Raising a lower bound with many small moment matrices: 5 electrons in 5 orbitals of the radical O=N[SiH2] with its O–N bond stretched to 1.45 Å

The radical H₂NOSi (SMILES O=N[SiH2]), with its O–N bond stretched from 1.25 to 1.45 Å. It lies in the xy plane. Bond lengths in Å: N–Si 1.63. We keep 5 electrons in 5 localized ROHF/def2-SVP orbitals of the doublet, and freeze the other 26. Filled in the mean field: 1 = πz(N–Si), 2 = σ(O–N). Half filled: 3 = p(O). Empty: 4 = σ*(O–N), 5 = πz*(N–Si).

Let a_p and b_p remove an up and a down electron from orbital p, and E_pq = a_p†a_q + b_p†b_q. Then H = Σ h_pq E_pq + ½ Σ (pq|rs) (E_pq E_rs − δ_qr E_ps) is defined by these rounded integrals, with h_pq = h_qp and (pq|rs) = (qp|rs) = (rs|pq). Any others are set to zero. That can drop small repulsion integrals, apart from their mean field, which we add to h. With that and the rounding, this H is only a model of the active space. Energies are in millihartree.
h11 = −1971, h22 = −3001, h33 = −2280, h44 = −2188, h55 = −1453, h15 = −455, h23 = −5, h24 = 15, h34 = −1
(11|11) = 477, (11|22) = 409, (11|33) = 291, (11|44) = 431, (11|55) = 392, (22|22) = 754, (22|33) = 583, (22|44) = 710, (22|55) = 330, (33|33) = 742, (33|44) = 583, (33|55) = 248, (44|44) = 723, (44|55) = 348, (55|55) = 375
(12|12) = 17, (13|13) = 3, (14|14) = 18, (15|15) = 117, (23|23) = 29, (24|24) = 210, (25|25) = 11, (34|34) = 31, (35|35) = 3, (45|45) = 15
(11|15) = 113, (11|23) = 5, (11|24) = −106, (11|34) = −7, (22|15) = 139, (22|24) = 33, (22|34) = 4, (33|15) = 75, (33|23) = −5, (33|24) = 161, (33|34) = 16, (44|15) = 155, (44|23) = 5, (44|24) = 10, (44|34) = 5, (55|15) = 44, (55|23) = 3, (55|24) = −76, (55|34) = −5
(12|14) = −16, (12|25) = 12, (12|45) = −14, (14|25) = −13, (14|45) = 16, (15|23) = 4, (15|24) = −56, (23|24) = −7, (23|34) = 26, (24|34) = 11, (25|45) = −12

E₀ is the lowest energy of this finite-basis H for 5 electrons with total spin 1/2. ⟨H⟩ is linear in the moments γ_pq = ⟨E_pq⟩ and Γ(pq|rs) = ⟨E_pq E_rs⟩ − δ_qr γ_ps, the spin-free one- and two-electron reduced density matrices (RDMs). As H is real, we can take the state to be real, with γ_pq = γ_qp and Γ(pq|rs) = Γ(rs|pq) = Γ(qp|sr). Minimizing ⟨H⟩ over all values of the moments that meet a chosen set of necessary conditions is a semidefinite program, and gives a lower bound (the variational 2-RDM method, or bootstrap).

Our operators are the excitations E_pq, the triplet excitations M_pq = √6 b_p†a_q, the singlet pairs S_pq = b_q a_p + b_p a_q, the triplet pairs T_pq = √6 a_q a_p, the hole pairs S† and T†, and c_p = √2 a_p and c†. The square roots only clear fractions. Averaging a state over all directions of its spin leaves γ and Γ unchanged, so we always do so, for trial states too. Then γ and Γ determine the averages of our operators' products. Normal ordering gives
⟨S_pq†S_rs⟩ = Γ(pr|qs) + Γ(ps|qr)
For holes, add 2δ_pq w_rs + 2δ_rs w_pq − δ_ps w_rq − δ_rq w_ps to each Γ(pq|rs), where w = δ − γ.

The N-representability conditions that we impose are:
- Sum rules, two for the number of electrons and one for the total spin: Σ γ_pp = 5, Σ_r Γ(pq|rr) = 4γ_pq and Σ Γ(pq|qp) = −4.
- Box bounds: 0 ≤ γ_pp ≤ 2, 0 ≤ Γ(pp|qq) ≤ 4, and any other γ is within ±1 and Γ within ±2.
- ⟨A†A⟩ ≥ 0 for each single operator A above.
- The square O†O has ⟨O†O⟩ ≥ 0 for every real combination O of the operators in a chosen basis, so that their moment matrix ⟨A†B⟩ is positive semidefinite. It has a block for each type of operator, and the constant 1 counts as type E. Complete blocks give the P (S, T), Q (S†, T†) and G (E, M) conditions.

This H is small enough to diagonalize, so we do that first. To make a trial state, we take the main kets of the exact lowest state, and optimize and round their amplitudes. This trial state, which we don't normalize, gives an upper bound. In its kets, pq creates the singlet pair a_p†b_q† + a_q†b_p†, pp creates a_p†b_p†, and a lone p creates a_p†.
ψ = 100|11 22 3⟩ − 21|22 55 3⟩ − 12|11 44 3⟩ + 4|11 34 2⟩ − 4|15 22 3⟩ + 3|44 55 3⟩ − 2|12 45 3⟩ + |11 24 3⟩ + |15 24 3⟩ − |34 55 2⟩
Its energy is U ≈ −7732.109, and its correlation energy, counted from its first ket, is 57. The orbitals hold 1.91, 1.97, 1.00, 0.03 and 0.09 electrons. By the gap we mean U minus the lower bound, and by a gain or loss a rise or fall of the lower bound. We also solve with complete blocks beforehand, and use that bound and E₀ to judge our progress and decide when to stop.

We start with these operators in the basis:
Complete blocks: E, M
The bound is then −7747.76.

Small matrices are cheaper than large ones, so instead of enlarging that basis we now choose small sets of operators of one type, and require each set's own moment matrix to be positive semidefinite. Sets may overlap. A step can start a new set, extend one, or merge two, and its cost is the number of new entries below the diagonal. At each step we look for moves that would rule out the current minimizer, and shortlist them by cheap estimates that use ψ. We try each candidate by solving again, and keep the one that gains most for its cost. Those that we show or work through are picked afterwards: the best of each sort of move, and a random sample of the others. Choices are made before rounding, and ties or very near ties are broken arbitrarily. Gains, losses and computed bounds follow from the rounded gaps, so a very small gain or loss shows as zero. Moments, matrix entries, weights and other diagnostics are each rounded from unrounded values, so they can disagree in the last digits, or show as zero when small. Numbers are computed in floating point unless they are called proved. Proved bounds are rounded outwards, and the windows between them come from the printed numbers, as do percentages. By the minimizer we mean the optimal moments, taken near their analytic centre if they aren't unique.

The dual solution is a certificate: it writes ⟨H⟩ as the bound plus nonnegative terms, such as weighted squares. A term's slack is its value in ψ, so the slacks add up to the gap and show where the bound, or ψ, falls short. In a tight certificate, an operator's square can therefore have a large weight only if the operator nearly annihilates ψ. A certificate's split into squares isn't unique, so squares that we quote in different places can come from different splits.

Step 1. The gap is 15.65. We try 18 candidates, and show 6.
Slack in each block or other part of the certificate, leaving out any that rounds to zero: single operators 0.7, E 8.6, M 6.4.
Terms with most slack, taking at most one from each block: the square of E34 + 0.97 E23 + 0.19 E32 + 0.29 + … with weight 49 has 2.9; the square of M14 − 0.82 M25 − 0.38 M54 + 0.21 M12 + … with weight 11 has 2.3.
The off-diagonal moments that lower the minimizer's energy most, relative to ψ, are Γ(24|24) = −0.29 (−0.24 in ψ; coefficient 210 in ⟨H⟩, counting every term with this moment), Γ(14|14) = −0.26 (0.00 in ψ; coefficient 18 in ⟨H⟩), Γ(34|34) = −0.14 (0.00 in ψ; coefficient 31 in ⟨H⟩) and Γ(23|23) = −0.13 (0.00 in ψ; coefficient 29 in ⟨H⟩).
The minimizer has Γ(13|13) = −0.18 (0.00 in ψ; coefficient 3 in ⟨H⟩), Γ(23|23) = −0.13 (0.00 in ψ; coefficient 29 in ⟨H⟩), γ11 = 1.90, γ22 = 1.95, γ33 = 1.00, Γ(11|11) = 1.89, Γ(12|12) = 0.02, Γ(22|22) = 1.95 and Γ(33|33) = 0.00. For O = S33† + 0.6 S11† + 0.5 S22†,
⟨O†O⟩ = [4 − 4γ33 + 2Γ(33|33)] + 0.36[4 − 4γ11 + 2Γ(11|11)] + 0.25[4 − 4γ22 + 2Γ(22|22)] + 2.4Γ(13|13) + 2Γ(23|23) + 1.2Γ(12|12) = 0.00 + 0.06 + 0.03 − 0.43 − 0.26 + 0.02 = −0.58, against 0.075 in ψ.
candidate | a violated O | ⟨O†O⟩ | in ψ | cost | gain
start {S15, S24} | S24 − 0.9 S15 | −0.018 | 0.011 | 1 | 0.20
start {S33, S44} | S33 + 0.9 S44 | −0.42 | 0.046 | 1 | 1.66
start {S33, S55} | S33 + 0.8 S55 | −0.45 | 0.11 | 1 | 0.34
start {S11†, S22†, S33†} | S33† + 0.6 S11† + 0.5 S22† | −0.58 | 0.075 | 3 | 2.08
start {S11†, S33†} | S33† + 0.8 S11† | −0.44 | 0.11 | 1 | 0.36
start {S23†, S33†} | S33† − 0.2 S23† | −0.0022 | 0.00072 | 1 | 0.04
We start {S33, S44}.

Step 2. The gap is 13.99. We try 18 candidates, and show 5.
candidate | a violated O | ⟨O†O⟩ | in ψ | cost | gain
add S22 to {S33, S44} | S33 + 0.9 S44 + 0.2 S22 | −0.13 | 0.033 | 2 | 0.78
start {S11, S33, S55} | S33 + S55 + 0.3 S11 | −1.1 | 0.03 | 3 | 0.99
start {S11†, S33†, S55†} | S33† + 0.9 S11† + 0.3 S55† | −0.94 | 0.047 | 3 | 1.11
start {S22†, S33†} | S33† + 0.8 S22† | −0.35 | 0.037 | 1 | 1.96
start {T23†, T24†} | T24† − 0.2 T23† | −0.0013 | 0.0090 | 1 | 0.06
We start {S22†, S33†}.

Step 3. The gap is 12.03. We try 18 candidates, and show 7.
The minimizer has Γ(35|35) = −0.22 (0.00 in ψ; coefficient 3 in ⟨H⟩), Γ(33|33) = 0.01 and Γ(55|55) = 0.09. For O = S33 + 0.8 S55,
⟨O†O⟩ = 2Γ(33|33) + 1.28Γ(55|55) + 3.2Γ(35|35) = 0.02 + 0.12 − 0.70 = −0.56, against 0.11 in ψ.
candidate | a violated O | ⟨O†O⟩ | in ψ | cost | gain
add S11 to {S33, S44} | S33 + 0.7 S44 + 0.2 S11 | −0.14 | 0.18 | 2 | 0.74
add S55 to {S33, S44} | S33 + 0.8 S55 | −0.56 | 0.11 | 2 | 0.58
add S44† to {S22†, S33†} | S33† + 0.7 S22† + 0.1 S44† | −0.016 | 0.0011 | 2 | 0.12
start {S11, S55} | S55 + 0.2 S11 | −0.0067 | 0.00060 | 1 | 0.06
start {S33, S55} | S33 + 0.8 S55 | −0.56 | 0.11 | 1 | 0.52
start {S15†, S24†} | S24† − 0.7 S15† | −0.026 | 0.0079 | 1 | 0.62
start {S24†, S33†} | S24† + 0.9 S33† | −0.0086 | 0.0035 | 1 | 0.02
We start {S15†, S24†}.

Step 4. The gap is 11.41. We try 18 candidates, and show 6.
Terms with most slack: the square of M14 − 0.95 M25 + 0.22 M12 − 0.17 M54 + … with weight 15 has 2.6; the square of E21 − 0.79 E54 − 0.56 E14 − 0.48 E45 + … with weight 33 has 1.6.
Off the diagonal, the energy is lowered most by Γ(24|24) = −0.28 (−0.24 in ψ; coefficient 210 in ⟨H⟩), Γ(14|14) = −0.23 (0.00 in ψ; coefficient 18 in ⟨H⟩) and Γ(23|34) = −0.11 (−0.06 in ψ; coefficient 52 in ⟨H⟩).
The minimizer has Γ(13|13) = −0.22 (0.00 in ψ; coefficient 3 in ⟨H⟩), Γ(14|14) = −0.23 (0.00 in ψ; coefficient 18 in ⟨H⟩), Γ(34|34) = −0.024 (0.000 in ψ; coefficient 31 in ⟨H⟩), Γ(11|11) = 1.88, Γ(33|33) = 0.012 and Γ(44|44) = 0.05. For O = S33 + 0.7 S44 + 0.2 S11,
⟨O†O⟩ = 2Γ(33|33) + 0.98Γ(44|44) + 0.08Γ(11|11) + 2.8Γ(34|34) + 0.8Γ(13|13) + 0.56Γ(14|14) = 0.024 + 0.049 + 0.150 − 0.067 − 0.176 − 0.129 = −0.149, against 0.18 in ψ.
candidate | a violated O | ⟨O†O⟩ | in ψ | cost | gain
add S11 to {S33, S44} | S33 + 0.7 S44 + 0.2 S11 | −0.15 | 0.18 | 2 | 0.77
add S23† to {S22†, S33†} | S33† − 0.6 S23† | −0.012 | 0.0065 | 2 | 0.18
add S55† to {S22†, S33†} | S33† + 0.1 S55† | −0.050 | 0.038 | 2 | 0.64
start {S11, S55} | S55 + 0.2 S11 | −0.014 | 0.0006 | 1 | 0.15
start {S11†, S33†} | S33† + 0.8 S11† | −0.58 | 0.11 | 1 | 0.56
start {S24†, S33†} | S24† + S33† | −0.030 | 0.0035 | 1 | 0.09
We start {S11†, S33†}.

Step 5. The gap is 10.85. We try 18 candidates, and show 8.
The minimizer has Γ(23|43) = −0.0115 (0.000 in ψ; coefficient 52 in ⟨H⟩), Γ(22|44) = 0.005, Γ(24|42) = −0.001 and Γ(33|33) = 0.012. For O = S24 + 0.6 S33,
⟨O†O⟩ = [Γ(22|44) + Γ(24|42)] + 0.72Γ(33|33) + 2.4Γ(23|43) = 0.0040 + 0.0086 − 0.0276 = −0.0150, against 0.0035 in ψ.
candidate | a violated O | ⟨O†O⟩ | in ψ | cost | gain
add S11 to {S33, S44} | S33 + 0.9 S44 + 0.1 S11 | −0.035 | 0.084 | 2 | 0.21
add S22 to {S33, S44} | S44 + 0.9 S33 + 0.1 S22 | −0.047 | 0.0019 | 2 | 0.33
add S34 to {S33, S44} | S33 + 0.5 S34 + 0.5 S44 | −0.014 | 0.019 | 2 | 0.14
add S55† to {S22†, S33†} | S33† + 0.1 S55† | −0.047 | 0.038 | 2 | 0.67
add S55† to {S11†, S33†} | S33† + 0.8 S11† + 0.3 S55† | −0.24 | 0.066 | 2 | 0.54
start {S24, S33} | S24 + 0.6 S33 | −0.015 | 0.0035 | 1 | 0.05
start {S33, S55} | S33 + 0.8 S55 | −0.56 | 0.11 | 1 | 0.53
start {S23†, S33†} | S33† − 0.6 S23† | −0.013 | 0.0065 | 1 | 0.08
We start {S33, S55}.

Step 6. The gap is 10.32. We try 19 candidates, and show 6.
Slack by part: single operators 0.4, E 4.3, M 4.9, S 0.3, S† 0.4.
The minimizer has Γ(23|43) = −0.0128 (0.000 in ψ; coefficient 52 in ⟨H⟩), Γ(22|44) = 0.005, Γ(24|42) = −0.001 and Γ(33|33) = 0.014. For O = S24 + 0.6 S33,
⟨O†O⟩ = [Γ(22|44) + Γ(24|42)] + 0.72Γ(33|33) + 2.4Γ(23|43) = 0.0040 + 0.0101 − 0.0307 = −0.0166, against 0.0035 in ψ.
candidate | a violated O | ⟨O†O⟩ | in ψ | cost | gain
add S22 to {S33, S44} | S44 + 0.9 S33 + 0.1 S22 | −0.050 | 0.0019 | 2 | 0.35
add S24 to {S33, S55} | S24 + 0.6 S33 | −0.017 | 0.0035 | 2 | 0.11
add S23† to {S11†, S33†} | S33† − 0.6 S23† | −0.015 | 0.0065 | 2 | 0.12
start {S11, S44, S55} | S55 + 0.8 S44 + 0.3 S11 | −0.13 | 0.067 | 3 | 0.99
start {S11†, S22†, S55†} | S11† + 0.8 S22† + 0.3 S55† | −0.11 | 0.067 | 3 | 0.51
start {S24†, S33†} | S24† + S33† | −0.047 | 0.0035 | 1 | 0.14
We start {S11, S44, S55}.

Step 7. The gap is 9.33. We try 23 candidates, and show 7.
The minimizer has Γ(25|25) = −0.178 (0.00 in ψ; coefficient 11 in ⟨H⟩), γ11 = 1.898, γ22 = 1.955, γ55 = 0.10, Γ(11|11) = 1.885, Γ(12|12) = −0.008, Γ(15|15) = −0.410, Γ(22|22) = 1.954 and Γ(55|55) = 0.09. For O = S11† + 0.8 S22† + 0.3 S55†,
⟨O†O⟩ = [4 − 4γ11 + 2Γ(11|11)] + 0.64[4 − 4γ22 + 2Γ(22|22)] + 0.09[4 − 4γ55 + 2Γ(55|55)] + 3.2Γ(12|12) + 1.2Γ(15|15) + 0.96Γ(25|25) = 0.178 + 0.056 + 0.340 − 0.026 − 0.492 − 0.171 = −0.115, against 0.067 in ψ.
candidate | a violated O | ⟨O†O⟩ | in ψ | cost | gain
merge {S33, S44} and {S11, S44, S55} | S55 + 0.9 S33 + 0.2 S11 | −0.092 | 0.0006 | 2 | 0.18
add S11 to {S33, S55} | S55 + 0.9 S33 + 0.2 S11 | −0.092 | 0.0006 | 2 | 0.08
add S22 to {S11, S44, S55} | S55 + 0.9 S44 + 0.3 S11 + 0.2 S22 | −0.15 | 0.064 | 3 | 1.16
add S33 to {S11, S44, S55} | S55 + 0.9 S33 + 0.2 S11 | −0.092 | 0.0006 | 3 | 0.18
add S15† to {S22†, S33†} | S33† + 0.9 S15† | −0.093 | 0.0073 | 2 | 0.01
start {S24, S33} | S24 + 0.7 S33 | −0.017 | 0.0035 | 1 | 0.07
start {S11†, S22†, S55†} | S11† + 0.8 S22† + 0.3 S55† | −0.12 | 0.067 | 3 | 0.49
We add S22 to {S11, S44, S55}.

Step 8. The gap is 8.17. We try 23 candidates, and show 8.
Terms with most slack: the square of E54 − 0.49 E12 − 0.49 E14 − 0.42 E45 + … with weight 31 has 1.3; the square of M24 − 0.13 M42 − 0.11 M44 − 0.08 M22 + … with weight 126 has 0.9; the square of T24† with weight 52 has 0.37.
The minimizer has Γ(34|34) = −0.0188 (0.000 in ψ; coefficient 31 in ⟨H⟩), Γ(11|11) = 1.89, Γ(13|13) = −0.011, Γ(14|14) = −0.119, Γ(33|33) = 0.0082 and Γ(44|44) = 0.043. For O = S33 + 0.5 S44 + 0.04 S11,
⟨O†O⟩ = 2Γ(33|33) + 0.5Γ(44|44) + 0.0032Γ(11|11) + 2Γ(34|34) + 0.16Γ(13|13) + 0.08Γ(14|14) = 0.0164 + 0.0215 + 0.0060 − 0.0376 − 0.0018 − 0.0095 = −0.0050, against 0.020 in ψ.
candidate | a violated O | ⟨O†O⟩ | in ψ | cost | gain
merge {S33, S44} and {S11, S22, S44, S55} | S55 + 0.9 S33 + 0.2 S11 + 0.04 S22 | −0.093 | 0.0069 | 3 | 0.37
add S11 to {S33, S44} | S33 + 0.5 S44 + 0.04 S11 | −0.0050 | 0.020 | 2 | 0.05
add S22 to {S33, S44} | S33 + S44 + 0.1 S22 | −0.042 | 0.0019 | 2 | 0.23
add S33 to {S11, S22, S44, S55} | S55 + 0.9 S33 + 0.2 S11 | −0.088 | 0.0006 | 4 | 0.37
add S44† to {S22†, S33†} | S33† + 0.7 S22† + 0.1 S44† | −0.019 | 0.0011 | 2 | 0.13
add S15† to {S11†, S33†} | S33† + 0.9 S15† | −0.072 | 0.0073 | 2 | 0.00
add S55† to {S11†, S33†} | S33† + 0.9 S11† + 0.2 S55† | −0.055 | 0.0005 | 2 | 0.04
start {T15, T24} | T15 − 0.9 T24 | −0.023 | 0.0079 | 1 | 0.18
We start {T15, T24}.

Step 9. The gap is 7.99. We try 18 candidates, and show 7.
Off the diagonal, the energy is lowered most by Γ(24|24) = −0.263 (−0.236 in ψ; coefficient 210 in ⟨H⟩), Γ(15|24) = 0.12 (0.08 in ψ; coefficient −112 in ⟨H⟩), Γ(23|34) = −0.12 (−0.06 in ψ; coefficient 52 in ⟨H⟩) and Γ(14|14) = −0.12 (0.00 in ψ; coefficient 18 in ⟨H⟩).
candidate | a violated O | ⟨O†O⟩ | in ψ | cost | gain
merge {S33, S44} and {S11, S22, S44, S55} | S55 + 0.9 S33 + 0.2 S11 + 0.03 S22 | −0.092 | 0.0041 | 3 | 0.35
add S11 to {S33, S44} | S33 + 0.5 S44 + 0.04 S11 | −0.0047 | 0.020 | 2 | 0.05
add S22 to {S33, S44} | S33 + S44 + 0.1 S22 | −0.041 | 0.0019 | 2 | 0.23
add S44† to {S22†, S33†} | S33† + 0.8 S22† + 0.1 S44† | −0.021 | 0.0002 | 2 | 0.13
add S24† to {S11†, S33†} | S24† + S33† | −0.022 | 0.0035 | 2 | 0.05
start {S11†, S22†, S55†} | S11† + 0.6 S22† + 0.2 S55† | −0.055 | 0.021 | 3 | 0.27
start {S24†, S33†} | S24† + S33† | −0.022 | 0.0035 | 1 | 0.04
We merge {S33, S44} and {S11, S22, S44, S55}.

Step 10. The gap is 7.64. We try 22 candidates, and show 6.
Slack by part: single operators 0.4, E 4.4, M 2.1, S 0.3, S† 0.3, T 0.1.
candidate | a violated O | ⟨O†O⟩ | in ψ | cost | gain
merge {S22†, S33†} and {S11†, S33†} | S33† + 0.2 S11† + 0.2 S22† | −0.0036 | 0.0091 | 1 | 0.01
add S11† to {S22†, S33†} | S33† + 0.2 S11† + 0.2 S22† | −0.0036 | 0.0091 | 2 | 0.01
add S55† to {S15†, S24†} | S24† − 0.6 S15† + 0.03 S55† | −0.0016 | 0.0047 | 2 | 0.06
start {S11†, S22†, S55†} | S11† + 0.6 S22† + 0.2 S55† | −0.053 | 0.021 | 3 | 0.30
start {S24†, S33†} | S24† + 0.9 S33† | −0.0041 | 0.0035 | 1 | 0.01
start {T24†, T34†} | T24† + 0.01 T34† | −0.00028 | 0.0073 | 1 | 0.01
We start {S11†, S22†, S55†}.

Step 11. The gap is 7.34. We try 19 candidates, and show 7.
candidate | a violated O | ⟨O†O⟩ | in ψ | cost | gain
merge {S15†, S24†} and {S11†, S22†, S55†} | S15† + 0.8 S11† + 0.5 S22† + 0.1 S55† | −0.026 | 0.020 | 6 | 0.25
add S44† to {S15†, S24†} | S24† − 0.3 S15† − 0.01 S44† | −0.00061 | 0.0037 | 2 | 0.05
add S55† to {S11†, S33†} | S33† + 0.8 S11† + 0.2 S55† | −0.014 | 0.0039 | 2 | 0.01
add S15† to {S11†, S22†, S55†} | S15† + 0.4 S22† + 0.2 S11† | −0.013 | 0.012 | 3 | 0.17
add S44† to {S11†, S22†, S55†} | S11† + 0.9 S22† + 0.2 S44† + 0.2 S55† | −0.077 | 0.034 | 3 | 0.53
start {S11, S15, S44} | S15 + 0.4 S44 + 0.06 S11 | −0.0084 | 0.014 | 3 | 0.03
start {T15†, T24†} | T24† − 0.3 T15† | −0.00085 | 0.0072 | 1 | 0.03
We add S44† to {S11†, S22†, S55†}.

We stop here, because the gap meets our target of 6.89. We did try 21 more candidates, which would have gained up to 0.29, but we leave them out. We end with 7 sets and 21 entries, for which the bound is −7738.92 and the gap is 6.81:
set | loss if removed
S33, S55 | 0.00
S11, S22, S33, S44, S55 | 3.36
S22†, S33† | 1.40
S15†, S24† | 0.52
S11†, S33† | 0.04
S11†, S22†, S44†, S55† | 0.83
T15, T24 | 0.20
Merging all the sets of each type would take 32 entries and leave a gap of 6.44.

Completing every block, which gives all of P, Q and G, would leave a gap of 5.90. Adding the T1 and T2 conditions as well, ⟨O†O + OO†⟩ ≥ 0 for every cubic O, would leave 1.075.

The sum-of-squares certificate for the conditions that we chose, rounded to rational numbers and verified in exact arithmetic, proves E₀ ≥ −7738.93. These are some of its main squares:
weight | operator | slack
359 | E24 − 0.61 E11 − 0.55 E55 + 1.87 + … | 0.9
133 | M24 − 0.13 M42 + 0.08 M11 − 0.08 M33 + … | 0.9
124 | E15 − 0.42 E55 − 0.3 E11 + 0.3 + … | 0.3
79 | E44 + 0.99 E22 − 0.21 E55 − 1.7 + … | 0.1
76 | E11 + 0.99 E55 − 0.18 E34 − 1.96 + … | 0.1
18 | M15 − 0.61 M11 + 0.48 M55 − 0.21 M22 + … | 0.1
The sum E11 + E55 counts the electrons in πz(N–Si) and πz*(N–Si) together, and that number fluctuates much less than its parts: its variance is 0 in ψ, against 0.17 for E11 alone.
To see why M24 and M42 go together, note that M24|11 44 3⟩ = −M42|11 22 3⟩. These kets have amplitudes −12 and 100 in ψ, so they cancel in M24 − 0.12 M42. Its square averages to 0.0075 in ψ, against 0.093 for M24 alone.
The sum E11 + E55 counts the electrons in πz(N–Si) and πz*(N–Si) together, and that number fluctuates much less than its parts: its variance is 0 in ψ, against 0.17 for E55 alone.

With the trial state, we have proved −7738.93 ≤ E₀ ≤ −7732.10, a window of 6.83, or 12% of ψ's correlation energy. Our earlier diagonalization gave E₀ ≈ −7732.85, so the lower bound is off by 6.08 and the upper by 0.75.